What the relaxed density matrices get wrong

Example 1: the radical anion of butanone, in the valence orbitals of 6-31G

C₄H₈O⁻, the radical anion of butanone (SMILES CCC(C)=O, with its heavy atoms numbered from the left). Its nuclei are fixed at these points, in Å:
C1 −0.449 −0.168 −1.837
C2 0.681 0.161 −0.825
C3 0.248 0.21 0.625
C4 −0.073 −1.148 1.227
O −0.294 1.299 1.121
H6 −1.253 0.555 −1.721
H7 −0.849 −1.162 −1.641
H8 −0.093 −0.137 −2.873
H9 1.474 −0.593 −0.959
H10 1.092 1.139 −1.099
H11 −1.002 −1.614 0.836
H12 −0.202 −1.049 2.307
H13 0.74 −1.862 1.038
We keep 31 electrons in 28 localized ROHF/6-31G valence orbitals of the doublet, freeze 10 core electrons and leave out everything beyond the span of the intrinsic atomic orbitals (built on a minimal ANO-RCC basis). Filled in Hartree–Fock: 1 = σ(C1–C2), 2 = σ(C1–H6), 3 = σ(C1–H7), 4 = σ(C1–H8), 5 = σ(C2–C3), 6 = σ(C2–H9), 7 = σ(C2–H10), 8 = σ(C3–C4), 9 = σ(C3–O), 10 = π(C3–O), 11 = σ(C4–H11), 12 = σ(C4–H12), 13 = σ(C4–H13), 14 = sp(O), 15 = p(O). Half filled: 16 = π*(C3–O). Empty: 17 = σ*(C1–C2), 18 = σ*(C1–H6), 19 = σ*(C1–H7), 20 = σ*(C1–H8), 21 = σ*(C2–C3), 22 = σ*(C2–H9), 23 = σ*(C2–H10), 24 = σ*(C3–C4), 25 = σ*(C3–O), 26 = σ*(C4–H11), 27 = σ*(C4–H12), 28 = σ*(C4–H13).

H is the Hamiltonian in these orbitals, defined by its integrals rounded to doubles, and E₀ is its lowest doublet energy, in this finite basis and not the continuum. Energies are in millihartree, measured from the Hartree–Fock energy, rounded to −230.80820 hartree. Hartree–Fock means the solution that our iterations reach, which need not be the lowest. Bounds are proved, rounding errors included, and other numbers are only computed. The bounds are rounded outwards, and the windows between them come from the printed numbers. A solve can stop short of its optimum, usually by under 0.1 millihartree, so two solves of the same program can differ slightly.

A lower bound L comes from a semidefinite program that writes H − L as a sum of squares, plus terms that vanish at this electron number and spin. The P, Q and G conditions supply the squares O†O in which O is a sum of terms a_p a_q (P), of terms a†_p a†_q (Q), or of terms a†_p a_q and a constant (G). The T2′ condition supplies (C + u)†(C + u) + (C + v)(C + v)†, whose three-body parts cancel. Here C is a sum of cubic terms a†_p a_q a_r, and u and v are sums of single annihilators. The T1 condition supplies C†C + CC† with C a sum of terms a_p a_q a_r. We take the state with S_z = S, and call cubic terms doublet or quartet as they change S_z by ½ or 3/2. The quartet part of T2′ has no u or v, so it is plain T2. The dual program minimizes the energy over one- and two-electron density matrices that give the vanishing terms a zero mean and no allowed square a negative one. No real state need have these relaxed density matrices. A square's mean is a quadratic form in its coefficients, so each condition says that this form's matrix has no negative eigenvalue. To write it, we normal-order the terms with respect to Hartree–Fock, and count distinct products of spin-orbital operators as orthonormal.

An upper bound comes from a trial state, for which we try two or more choices of orbitals and starting point, suggested by a rough solve with the whole T2′ doublet, and keep the most promising. Apart from the bound, we compute the state's second-order perturbation correction, from a random sample of its terms if there are too many to sum. After the rough solve, each solve starts near the trial state's density matrices or from an earlier solution, so a relaxed value that hardly affects the lower bound can stay too close to the trial state's.

A selected-CI trial state of about 2 million determinants in localized orbitals gives E₀ ≤ −287.0, and second-order perturbation theory would lower its energy by 1.6. In the tables of lower bounds, each row adds its own conditions to P, Q and G. T2′ there means its doublet part. Some rows restrict the index triples pqr of C, but not u and v. Occupied means filled or half filled in Hartree–Fock. Before the bound comes the lowest eigenvalue of the added matrix at the relaxed density matrices of P, Q and G, in thousandths. A negative eigenvalue is a violation, and any above −0.05 is shown as 0.
conditions | T2′ triples | lowest eigenvalue | E₀ ≥ | window
(a) P, Q and G alone | 0 | – | −399.9 | 112.9
(b) T2 quartet | – | −12.8 | −358.9 | 71.9
(c) T2′ with q or r occupied | 17920 | −44.6 | −300.1 | 13.1
(d) T2′ in full | 21952 | −52.3 | −291.5 | 4.5

To see how each relaxation gets below the truth, we compare its density matrices with the trial state's, which are themselves only approximate. Write H as its Hartree–Fock energy plus the Fock operator and the repulsion, both normal-ordered with respect to Hartree–Fock. The class (pq|rs) holds the repulsion's terms that move one electron from q to p and another from s to r, and their adjoints, where f is a filled spin orbital and e an empty one. These are their means.
part of H | trial state | (a) | (b) | (c) | (d)
Fock operator | 383.6 | 562.8 | 525.6 | 428.1 | 403.0
(fe|fe), double excitations | −558.0 | −787.4 | −705.7 | −588.0 | −570.9
(fe|ef), exchange between a hole and a particle | 84.3 | 149.3 | 124.5 | 92.8 | 87.5
(ff|ee), attraction between a hole and a particle | −390.4 | −1453.5 | −1128.2 | −466.7 | −411.4
(ff|ff), scattering of two holes | 103.4 | 573.5 | 419.4 | 128.0 | 108.3
(ee|ee), scattering of two particles | 100.6 | 581.2 | 428.1 | 123.3 | 105.4
(ff|fe), a hole making a particle–hole pair | −5.0 | −6.6 | −4.1 | −8.9 | −6.0
(ee|fe), a particle making a particle–hole pair | −5.6 | −19.1 | −18.3 | −8.4 | −7.3
total, before rounding | −287.0 | −399.8 | −358.7 | −299.9 | −291.4

The Fock operator charges for moving electrons. These are the changes in occupation from Hartree–Fock, in thousandths, for some of the orbitals.
orbital | trial state | (a) | (b) | (c) | (d)
1 σ(C1–C2) | −26 | −37 | −36 | −27 | −27
2 σ(C1–H6) | −22 | −30 | −28 | −23 | −23
5 σ(C2–C3) | −24 | −37 | −35 | −27 | −26
6 σ(C2–H9) | −23 | −33 | −30 | −25 | −24
9 σ(C3–O) | −24 | −30 | −29 | −25 | −25
10 π(C3–O) | −20 | −35 | −32 | −25 | −22
11 σ(C4–H11) | −23 | −31 | −30 | −24 | −24
14 sp(O) | −4.4 | −7.2 | −6.8 | −4.9 | −4.9
15 p(O) | −8 | −22 | −19 | −18 | −9
16 π*(C3–O) | 13 | 22 | 23 | 3 | 14
17 σ*(C1–C2) | 28 | 43 | 40 | 33 | 29
18 σ*(C1–H6) | 22 | 32 | 30 | 25 | 23
21 σ*(C2–C3) | 27 | 41 | 37 | 33 | 29
22 σ*(C2–H9) | 24 | 36 | 33 | 27 | 25
25 σ*(C3–O) | 30 | 39 | 38 | 34 | 31
28 σ*(C4–H13) | 23 | 33 | 31 | 26 | 24

Next we sort the amplitudes ⟨a†_a↑ a†_b↓ a_j↓ a_i↑⟩ of the double excitations by their size in the trial state. The entries are the sums of their squares, in thousandths.
size (leaving out those under 0.0003) | number | trial state | (a) | (b) | (c) | (d)
over 0.03 | 13 | 91.2 | 135 | 114 | 93.8 | 92.4
0.01 to 0.03 | 110 | 27.1 | 44.2 | 43.9 | 30.9 | 28.6
0.003 to 0.01 | 525 | 13.8 | 94.2 | 45.4 | 17.9 | 15.4
0.001 to 0.003 | 1622 | 4.81 | 49.4 | 23.8 | 8.00 | 5.76
0.0003 to 0.001 | 4440 | 1.43 | 31.5 | 13.1 | 2.76 | 1.92

Last, in each class, some of the single means that P, Q and G get most wrong. Each is of a†_p↑ a†_r↓ a_s↓ a_q↑, normal-ordered and in thousandths, and comes after its coefficient (pq|rs) in H.

Double excitations:
p,q,r,s | (pq|rs) | trial state | (a) | (b) | (c) | (d)
1,19,2,20: σ(C1–C2), σ*(C1–H7), σ(C1–H6), σ*(C1–H8) | −10 | 5.1 | 30.4 | 18.0 | 6.7 | 5.5
1,18,3,20: σ(C1–C2), σ*(C1–H6), σ(C1–H7), σ*(C1–H8) | −10 | 5.0 | 30.3 | 17.8 | 6.6 | 5.4
1,19,4,18: σ(C1–C2), σ*(C1–H7), σ(C1–H8), σ*(C1–H6) | −10 | 5.0 | 30.9 | 17.9 | 6.5 | 5.4
2,20,3,17: σ(C1–H6), σ*(C1–H8), σ(C1–H7), σ*(C1–C2) | −10 | 4.9 | 28.5 | 16.8 | 6.7 | 5.3
4,19,2,17: σ(C1–H8), σ*(C1–H7), σ(C1–H6), σ*(C1–C2) | −10 | 4.8 | 28.7 | 16.8 | 6.6 | 5.2
4,18,3,17: σ(C1–H8), σ*(C1–H6), σ(C1–H7), σ*(C1–C2) | −10 | 4.7 | 28.7 | 16.8 | 6.5 | 5.1
8,28,11,27: σ(C3–C4), σ*(C4–H13), σ(C4–H11), σ*(C4–H12) | −10 | 5.1 | 30.8 | 18.0 | 6.7 | 5.5
12,28,8,26: σ(C4–H12), σ*(C4–H13), σ(C3–C4), σ*(C4–H11) | −10 | 5.0 | 29.3 | 17.0 | 6.7 | 5.5
13,27,8,26: σ(C4–H13), σ*(C4–H12), σ(C3–C4), σ*(C4–H11) | −10 | 4.9 | 29.8 | 16.7 | 6.5 | 5.4

Exchange between a hole and a particle:
p,q,r,s | (pq|rs) | trial state | (a) | (b) | (c) | (d)
16,17,16,10: π*(C3–O), σ*(C1–C2), π*(C3–O), π(C3–O) | −5 | 0.6 | 3.6 | 2.0 | 1.0 | 0.8
16,17,21,5: π*(C3–O), σ*(C1–C2), σ*(C2–C3), σ(C2–C3) | 25 | 1.9 | 5.1 | 3.5 | 2.2 | 2.1
16,26,24,8: π*(C3–O), σ*(C4–H11), σ*(C3–C4), σ(C3–C4) | 26 | 1.9 | 5.3 | 3.8 | 2.1 | 2.0

Attraction between a hole and a particle:
p,q,r,s | (pq|rs) | trial state | (a) | (b) | (c) | (d)
5,5,16,16: σ(C2–C3), σ(C2–C3), π*(C3–O), π*(C3–O) | 400 | −0.8 | −9.9 | −9.3 | −1.3 | −1.0
16,16,16,16: π*(C3–O), π*(C3–O), π*(C3–O), π*(C3–O) | 456 | −2.5 | −12.2 | −13.5 | −5.6 | −3.2

Scattering of two holes:
p,q,r,s | (pq|rs) | trial state | (a) | (b) | (c) | (d)
5,5,5,5: σ(C2–C3), σ(C2–C3), σ(C2–C3), σ(C2–C3) | 692 | 6.4 | 14.2 | 10.5 | 7.0 | 6.6
8,8,8,8: σ(C3–C4), σ(C3–C4), σ(C3–C4), σ(C3–C4) | 685 | 6.5 | 13.9 | 10.5 | 7.1 | 6.7

Scattering of two particles:
p,q,r,s | (pq|rs) | trial state | (a) | (b) | (c) | (d)
18,18,16,16: σ*(C1–H6), σ*(C1–H6), π*(C3–O), π*(C3–O) | 184 | 0.4 | 8.8 | 9.5 | 0.7 | 0.5
21,21,16,16: σ*(C2–C3), σ*(C2–C3), π*(C3–O), π*(C3–O) | 415 | 2.1 | 10.7 | 9.9 | 2.8 | 2.3
22,22,16,16: σ*(C2–H9), σ*(C2–H9), π*(C3–O), π*(C3–O) | 245 | 0.6 | 9.3 | 9.8 | 1.1 | 0.8

A hole making a particle–hole pair:
p,q,r,s | (pq|rs) | trial state | (a) | (b) | (c) | (d)
10,16,10,16: π(C3–O), π*(C3–O), π(C3–O), π*(C3–O) | 131 | −0.9 | −2.7 | −2.2 | −3.4 | −1.2
15,21,10,10: p(O), σ*(C2–C3), π(C3–O), π(C3–O) | 35 | −1.7 | −3.4 | −2.7 | −2.0 | −1.8
15,24,10,10: p(O), σ*(C3–C4), π(C3–O), π(C3–O) | 36 | −1.8 | −3.5 | −2.8 | −2.1 | −1.9

A particle making a particle–hole pair:
p,q,r,s | (pq|rs) | trial state | (a) | (b) | (c) | (d)
16,20,16,17: π*(C3–O), σ*(C1–H8), π*(C3–O), σ*(C1–C2) | 5 | −0.1 | −2.1 | −0.8 | −0.1 | −0.1
16,22,16,16: π*(C3–O), σ*(C2–H9), π*(C3–O), π*(C3–O) | −17 | 0.3 | 2.7 | 1.8 | 0.4 | 0.4
16,25,16,25: π*(C3–O), σ*(C3–O), π*(C3–O), σ*(C3–O) | 30 | −0.1 | −2.5 | −1.7 | −0.3 | −0.2
16,28,16,16: π*(C3–O), σ*(C4–H13), π*(C3–O), π*(C3–O) | −17 | 0.3 | 2.6 | 1.7 | 0.4 | 0.4

With P, Q and G alone, 19 of the 26 errors here that have a nonzero coefficient lower the energy. Over whole classes, that relaxation's errors are 179.2 in the Fock operator, −229.4 in the double excitations, 65.0 in the exchange, −1063.1 + 470.1 + 480.6 = −112.4 in the attraction and scattering together, and −1.6 − 13.5 = −15.1 in the last two classes.

Example 2: Cl···CH₃···SiH₃ with C 2.19 Å from Cl and 2.28 Å from Si (doublet), in STO-3G

The definitions and methods carry over from above, with every symbol now referring to this example.

The reacting complex Cl···CH₃···SiH₃, with C 2.19 Å from Cl and 2.28 Å from Si, in a straight line. Its nuclei are fixed at these points, in Å:
C 0 −0.07 0
H2 −0.54 −0.07 −0.935
H3 1.08 −0.07 0
H4 −0.54 −0.07 0.935
Cl 0 −2.26 0
Si 0 2.21 0
H7 −0.689 2.697 −1.193
H8 −0.689 2.697 1.193
H9 1.377 2.697 0
We keep 21 electrons in 18 localized ROHF/STO-3G orbitals of the doublet, and freeze 22 core electrons. Filled in Hartree–Fock: 1 = σ(C–H2), 2 = σ(C–H3), 3 = σ(C–H4), 4 = σ(Cl–C–Si), 5 = s(Cl), 6 = px(Cl), 7 = pz(Cl), 8 = σ(Si–H7), 9 = σ(Si–H8), 10 = σ(Si–H9). Half filled: 11 = py(Cl) + sp(Si). Empty: 12 = σ*(C–H2), 13 = σ*(C–H3), 14 = σ*(C–H4), 15 = σ*(C–Si), 16 = σ*(Si–H7), 17 = σ*(Si–H8), 18 = σ*(Si–H9).

Energies are in millihartree, measured from the Hartree–Fock energy, rounded to −780.94166 hartree.

We take the state with S_z = S, and use the terms of T2′ that change S_z by ½.

A selected-CI trial state of about 1.6 million determinants in localized orbitals gives E₀ ≤ −160.7, and second-order perturbation theory would lower its energy by 0.02.
conditions | T2′ triples | lowest eigenvalue | E₀ ≥ | window
(a) P, Q and G alone | 0 | – | −209.2 | 48.5
(b) T2′ with at least one index occupied | 5489 | −39.4 | −162.3 | 1.6
(c) T2′ in full | 5832 | −39.7 | −161.8 | 1.1

part of H | trial state | (a) | (b) | (c)
Fock operator | 231.8 | 307.8 | 238.2 | 235.3
(fe|fe), double excitations | −302.7 | −398.0 | −306.0 | −304.8
(fe|ef), exchange between a hole and a particle | 46.7 | 72.2 | 47.7 | 47.1
(ff|ee), attraction between a hole and a particle | −266.6 | −656.3 | −275.9 | −269.4
(ff|ff), scattering of two holes | 68.2 | 233.1 | 70.7 | 68.4
(ee|ee), scattering of two particles | 66.5 | 239.8 | 68.6 | 66.7
(ff|fe), a hole making a particle–hole pair | −1.8 | −0.6 | −2.0 | −1.9
(ee|fe), a particle making a particle–hole pair | −2.8 | −7.0 | −3.6 | −3.2
total, before rounding | −160.8 | −209.1 | −162.3 | −161.7

These are the changes in occupation from Hartree–Fock, in thousandths, for some of the orbitals.
orbital | trial state | (a) | (b) | (c)
1 σ(C–H2) | −22 | −30 | −23 | −23
4 σ(Cl–C–Si) | −79 | −89 | −81 | −79
5 s(Cl) | −1.9 | −2.2 | −2.0 | −1.9
6 px(Cl) | −0.2 | −3.5 | −0.2 | −0.2
7 pz(Cl) | −0.2 | −3.5 | −0.2 | −0.2
8 σ(Si–H7) | −27 | −37 | −27 | −27
11 py(Cl) + sp(Si) | −10 | −5 | −11 | −10
12 σ*(C–H2) | 23 | 30 | 23 | 23
15 σ*(C–Si) | 92 | 104 | 94 | 92
16 σ*(Si–H7) | 26 | 36 | 27 | 27

Next we sort the amplitudes ⟨a†_a↑ a†_b↓ a_j↓ a_i↑⟩ of the double excitations by their size in the trial state.
size (leaving out those under 0.0003) | number | trial state | (a) | (b) | (c)
over 0.03 | 9 | 84.9 | 105 | 85.5 | 84.9
0.01 to 0.03 | 53 | 14.8 | 25.4 | 15.4 | 15.2
0.003 to 0.01 | 336 | 11.7 | 66.4 | 12.3 | 12.1
0.001 to 0.003 | 508 | 1.71 | 21.7 | 1.87 | 1.83
0.0003 to 0.001 | 913 | 0.29 | 6.3 | 0.33 | 0.32

Last, in each class, some of the single means that P, Q and G get most wrong.

Double excitations:
p,q,r,s | (pq|rs) | trial state | (a) | (b) | (c)
2,12,2,14: σ(C–H3), σ*(C–H2), σ(C–H3), σ*(C–H4) | −16 | 5.6 | 32.5 | 5.9 | 5.8
3,12,1,13: σ(C–H4), σ*(C–H2), σ(C–H2), σ*(C–H3) | −8 | 4.9 | 21.5 | 5.1 | 5.0
3,12,2,11: σ(C–H4), σ*(C–H2), σ(C–H3), [py(Cl) + sp(Si)] | 5 | −3.0 | −23.7 | −3.4 | −3.3
4,16,9,18: σ(Cl–C–Si), σ*(Si–H7), σ(Si–H8), σ*(Si–H9) | 6 | −3.9 | −26.1 | −4.2 | −4.1
8,15,10,17: σ(Si–H7), σ*(C–Si), σ(Si–H9), σ*(Si–H8) | 6 | −3.6 | −26.1 | −4.0 | −3.9
9,18,8,15: σ(Si–H8), σ*(Si–H9), σ(Si–H7), σ*(C–Si) | 6 | −4.4 | −28.2 | −4.7 | −4.6
9,16,10,16: σ(Si–H8), σ*(Si–H7), σ(Si–H9), σ*(Si–H7) | 8 | −4.7 | −20.8 | −4.9 | −4.8
10,16,4,17: σ(Si–H9), σ*(Si–H7), σ(Cl–C–Si), σ*(Si–H8) | 6 | −2.8 | −22.6 | −3.0 | −3.0

Exchange between a hole and a particle:
p,q,r,s | (pq|rs) | trial state | (a) | (b) | (c)
4,15,11,1: σ(Cl–C–Si), σ*(C–Si), [py(Cl) + sp(Si)], σ(C–H2) | 14 | 1.1 | 3.1 | 1.1 | 1.1
11,15,18,2: [py(Cl) + sp(Si)], σ*(C–Si), σ*(Si–H9), σ(C–H3) | −4 | −0.3 | −3.0 | −0.3 | −0.3

Attraction between a hole and a particle:
p,q,r,s | (pq|rs) | trial state | (a) | (b) | (c)
15,15,8,8: σ*(C–Si), σ*(C–Si), σ(Si–H7), σ(Si–H7) | 269 | −1.4 | −9.9 | −1.6 | −1.4
17,17,10,10: σ*(Si–H8), σ*(Si–H8), σ(Si–H9), σ(Si–H9) | 315 | −0.7 | −9.2 | −0.8 | −0.7

Scattering of two holes:
p,q,r,s | (pq|rs) | trial state | (a) | (b) | (c)
10,10,8,8: σ(Si–H9), σ(Si–H9), σ(Si–H7), σ(Si–H7) | 282 | 0.7 | 8.3 | 0.8 | 0.7
11,11,8,8: [py(Cl) + sp(Si)], [py(Cl) + sp(Si)], σ(Si–H7), σ(Si–H7) | 176 | 1.2 | 7.3 | 1.4 | 1.2

Scattering of two particles:
p,q,r,s | (pq|rs) | trial state | (a) | (b) | (c)
13,13,11,11: σ*(C–H3), σ*(C–H3), [py(Cl) + sp(Si)], [py(Cl) + sp(Si)] | 269 | 1.0 | 7.8 | 1.1 | 1.1
18,18,17,17: σ*(Si–H9), σ*(Si–H9), σ*(Si–H8), σ*(Si–H8) | 343 | 0.5 | 8.0 | 0.7 | 0.6

A hole making a particle–hole pair:
p,q,r,s | (pq|rs) | trial state | (a) | (b) | (c)
8,18,1,4: σ(Si–H7), σ*(Si–H9), σ(C–H2), σ(Cl–C–Si) | 2 | 0.0 | −2.0 | −0.1 | 0.0
9,16,10,4: σ(Si–H8), σ*(Si–H7), σ(Si–H9), σ(Cl–C–Si) | 4 | −0.5 | −3.0 | −0.6 | −0.6
11,16,1,4: [py(Cl) + sp(Si)], σ*(Si–H7), σ(C–H2), σ(Cl–C–Si) | −2 | 0.0 | 2.5 | 0.0 | 0.0

A particle making a particle–hole pair:
p,q,r,s | (pq|rs) | trial state | (a) | (b) | (c)
14,15,15,9: σ*(C–H4), σ*(C–Si), σ*(C–Si), σ(Si–H8) | −1 | −0.1 | −2.2 | −0.1 | −0.1
15,18,8,17: σ*(C–Si), σ*(Si–H9), σ(Si–H7), σ*(Si–H8) | 9 | −0.9 | −6.0 | −1.1 | −1.0

With P, Q and G alone, 14 of the 21 errors here that have a nonzero coefficient lower the energy. Over whole classes, that relaxation's errors are 76.0 in the Fock operator, −95.3 in the double excitations, 25.5 in the exchange, −389.7 + 164.9 + 173.3 = −51.5 in the attraction and scattering together, and 1.2 − 4.2 = −3.0 in the last two classes.